Lower bounds from spin-reflection positivity for a complete bipartite graph of 3 and 5 sites in the Hubbard model

The eight sites have one orbital each, and the 15 bonds are 3–4, 1–4, 1–5, 1–6, 1–7, 1–8, 2–4, 2–5, 2–6, 2–7, 2–8, 3–5, 3–6, 3–7 and 3–8. The Hamiltonian is H = −Σ tᵢⱼhᵢⱼ + U Σ nᵢ↑nᵢ↓, where hᵢⱼ = Σσ (c†ᵢσ cⱼσ + h.c.) hops along a bond. The hopping tᵢⱼ is 0.5 on 1–4, 1–5, 1–6, 1–7 and 1–8, and 1 on the other bonds, with U = 12.

E(M) is the lowest energy of this finite lattice model with eight electrons and Sᶻ = M, that is, with total spin at least M. We certify these energies and the spin gap.

Bounds are rounded outwards (lower ones down, upper ones up), unless marked ≈. Differences and percentages come from the printed numbers.

Sites 4, 5, 6, 7 and 8 form one sublattice, against three in the other, and we start from half the difference, M = 1. Exchange particles and holes for the down spins, with a sign on one sublattice. A state becomes a 56×56 matrix W, indexed by the occupations a of five up electrons and b of five down holes. H acts as L(W) = TW + WT + D∘W, where T is the spinless hopping, ∘ multiplies entries, and D(a, b) = 60 − 12a·b. The cross term is minus a Gram matrix.

Replacing a Hermitian W by |W| can't raise that term and changes no other, so some lowest state has W₀ ⪰ 0 (Lieb). If W ≻ 0 and L(W) ⪰ eW, then E(1) tr(W₀W) = tr(W₀L(W)) ≥ e tr(W₀W). This matrix form of Barta's bound needs only 56×56 factorizations for 3,136 amplitudes. The one-electron levels are ±3.354 and 0 (six times). W = 1 has L(W) = 2T, so the lowest five give e ≈ 2×(−3.354) = −6.708. The best determinant found gives −1.77931 and a converged Lanczos vector −2.04534. Errors below are measured from the latter, as shares of the correlation energy between the two, 0.26603.

The matrix exp(−βT) is a projected spin-density-wave state, and multiplying its entries by exp(−gD), a Gutzwiller factor, keeps it positive. With tr W² = 1 and δ = 10⁻⁷ added to the diagonal, the largest e and the Rayleigh quotient bracket E(1) (a dash is below −100):

β | g = 0 | g = 0.05 | g = 0.1 | g = 0.2 | g = 0.3
0.07 | [−4.3, −1.30] | [−5.4, −0.8] | [−6.0, −0.4] | [−6.5, −0.1] | [−6.7, 0.0]
0.15 | [−3.2, −1.86] | [−4.1, −1.44] | [−5.2, −0.9] | [−6.3, −0.3] | [−6.6, 0.0]
0.2 | [−7.1, −1.79] | [−3.5, −1.69] | [−4.9, −1.14] | [−6.2, −0.3] | [−6.6, −0.1]
0.4 | [−44, −0.2] | [−5.2, −1.85] | [−4.0, −1.69] | [−5.9, −0.6] | [−6.5, −0.2]
0.7 | [–, 2.0] | [−11.3, −1.28] | [−3.9, −1.88] | [−6.0, −0.9] | [−6.6, −0.3]
1.5 | [–, 3.4] | [−15, −0.6] | [−5.1, −1.84] | [−6.1, −1.0] | [−6.8, −0.3]

The best lower bound here, at β = 0.15 and g = 0, errs by 434%, and the best upper bound, at β = 0.7 and g = 0.1, by 62%. Lanczos vectors grown from W = 1 needn't be positive, so δ is tuned for their lower bounds.

steps | least eigenvalue of W | δ | E(1) ≥ | error | E(1) ≤ | error
4 | 0.07 | 0.01 | −2.76 | 269% | −1.905 | 53%
8 | 0.04 | 0.01 | −2.53 | 182% | −1.997 | 18%
12 | 0.04 | 0.01 | −2.42 | 141% | −2.024 | 8.0%
16 | 0.04 | 0.003 | −2.23 | 69% | −2.0442 | 0.43%

After 29 Lanczos steps, W's eigenvalues begin 0.729, 0.163, 0.163, 0.163 and 0.163. With δ = 10⁻⁷ it proves −2.04535 ≤ E(1) ≤ −2.04534, in <0.01 s. Other sectors go the same way.

M | size of W | free electrons | E(M) ≥ | E(M) ≤ | E(M) − E(M − 1)
0 | 70 | −6.708 | −2.0454 | −2.0453 | –
1 | 56 | −6.708 | −2.0454 | −2.0453 | [−0.0001, 0.0001]
2 | 28 | −6.708 | −1.8880 | −1.8879 | [0.1573, 0.1575]
3 | 8 | −6.708 | −1.2832 | −1.2831 | [0.6047, 0.6049]
4 | 1 | 0.000 | 0.0000 | 0.0000 | [1.2831, 1.2832]

So E(1) belongs to a triplet, no state lies more than 0.0001 below it, and the lowest state of higher spin is 0.1573 to 0.1575 above it, against 0.000 for free electrons.